Three electrons on a ring with a sideways force

Three electrons (ħ = m = 1) move in the continuum on a ring of circumference 8, with −4 ≤ x ≤ 4, in the potential v(x) = −0.5 cos(πx/4). They have the softened Coulomb repulsion w(r) = 1/√(r² + 1) along the chord r = (8/π)|sin(πΔx/8)|. E is the lowest doublet without flux. What does a flux Φ of half a quantum do?

Bounds, including those on w and one-electron levels, are rounded outwards (lower ones down, upper ones up). Gaps come from the printed numbers.

The lowest one-electron levels are:
Φ | orbital | free wavenumber | energy to first order in v | certified at least
0 | 1 | 0 | 0 + 0 | −0.245
0 | 2, 3 | ±(1/4)π | 0.308 + 0 ± 0 | 0.243, 0.481
0 | 4, 5 | ±(1/2)π | 1.234 + 0 ± 0 | 1.257, 1.264
½ | 1, 2 | ±(1/8)π | 0.077 + 0 ± 0.250 | −0.242, 0.192
½ | 3, 4 | ±(3/8)π | 0.694 + 0 ± 0 | 0.712, 0.777
Dropping w gives E ≥ −2 × 0.245 + 0.243 = −0.247, and w ≥ w(8/π) ≥ 0.365 for each of three pairs raises that to 0.848.

A preliminary trial state gives E ≤ 1.49. Bazley's inequality w ≥ P[P(w + c)⁻¹P]⁻¹P − c holds for any projection P and shift c > 0. If P keeps the orbital products with energy under the cutoff 1.49 + 3c, all others stay at or above 1.49, and a finite matrix gives the bound. Projected singly, the pairs in the orbitals (1,1,2), even or odd under exchange, would trade means for harmonic means:
pair | number | ⟨w⟩ | 1/⟨1/(w + 0.15)⟩ − 0.15
(1,1) even | 1 | 0.714 | 0.663
(1,2) odd | 1.5 | 0.604 − 0.111 ≈ 0.493 | 0.473
(1,2) even | 0.5 | 0.604 + 0.111 ≈ 0.715 | 0.666
First order is about −0.247 + 0.714 + 1.5 × 0.493 + 0.5 × 0.715 ≈ 1.564. The cutoff 1.94 keeps 20 doublets and gives 1.476. The best trial state's main configurations in the first eight orbitals have these uncertified weights.
orbitals | energy | in that matrix's lowest state | in the best trial state
(1,1,2) | −2 × 0.245 + 0.243 = −0.247 | 0.9186 | 0.9111
(1,2,3) | −0.245 + 0.243 + 0.481 = 0.479 | 0.0594 | 0.0644
(1,1,4) | −2 × 0.245 + 1.257 = 0.767 | 0.0156 | 0.0168
(1,2,5) | −0.245 + 0.243 + 1.264 = 1.262 | 0.0043 | 0.0043
(2,3,3) | 0.243 + 2 × 0.481 = 1.205 | 0.0011 | 0.0012
(1,3,4) | −0.245 + 0.481 + 1.257 = 1.493 | 0.0006 | 0.0006
(2,3,5) | 0.243 + 0.481 + 1.264 = 1.988 | left out | 0.0004
all others | – | 0.0004 | 0.0012

Rayleigh–Ritz gives upper bounds, and gaps are relative to w's effect, 1.73.
c | cutoff | states | lower | upper | gap | time
0.15 | 1.94 | 20 | 1.476 | 1.489 | 0.75% | 20 ms
0.7 | 3.59 | 54 | 1.4839 | 1.4865 | 0.15% | 30 ms
2 | 7.49 | 170 | 1.48559 | 1.48573 | 0.0081% | 40 ms
5 | 16.49 | 538 | 1.4856863 | 1.4856901 | 0.00022% | 0.14 s
At the fixed cutoff 7.49, c = 0.1 gives 1.485291, c = 1 gives 1.485526, c = 2 gives 1.485599 and c = 2.2 gives only the omitted states' 7.49 − 3 × 2.2 = 0.89. Altogether 1.4856863 ≤ E ≤ 1.4856901.

The same method encloses the other states.
state | bound without w | main orbitals and weight | lower | upper | minus E
lowest quartet at Φ = 0 | 0.479 | (1,2,3), 99% | 1.8862545 | 1.8862556 | [0.4005644, 0.4005693]
lowest doublet at Φ = ½ | −0.292 | (1,1,2), 91% | 1.3975006 | 1.3975038 | [−0.0881895, −0.0881825]
lowest quartet at Φ = ½ | 0.662 | (1,2,3), 98% | 2.0868516 | 2.0868526 | [0.6011615, 0.6011663]
The flux lowers the ground state by between 0.0881825 and 0.0881895. The ground state is a doublet at both fluxes.

Other repulsions give:
w | ground state at Φ = 0 | at Φ = ½ | shift
0.1/√(r² + 1) | doublet [−0.06576, −0.06575] | doublet [−0.11480, −0.11479] | [−0.04905, −0.04903]
0.25/√(r² + 1) | doublet [0.20173, 0.20174] | doublet [0.14620, 0.14621] | [−0.05554, −0.05552]
0.5/√(r² + 1) | doublet [0.63952, 0.63953] | doublet [0.57280, 0.57281] | [−0.06673, −0.06671]
1.5/√(r² + 1) | doublet [2.29534, 2.29536] | doublet [2.19032, 2.19034] | [−0.10504, −0.10500]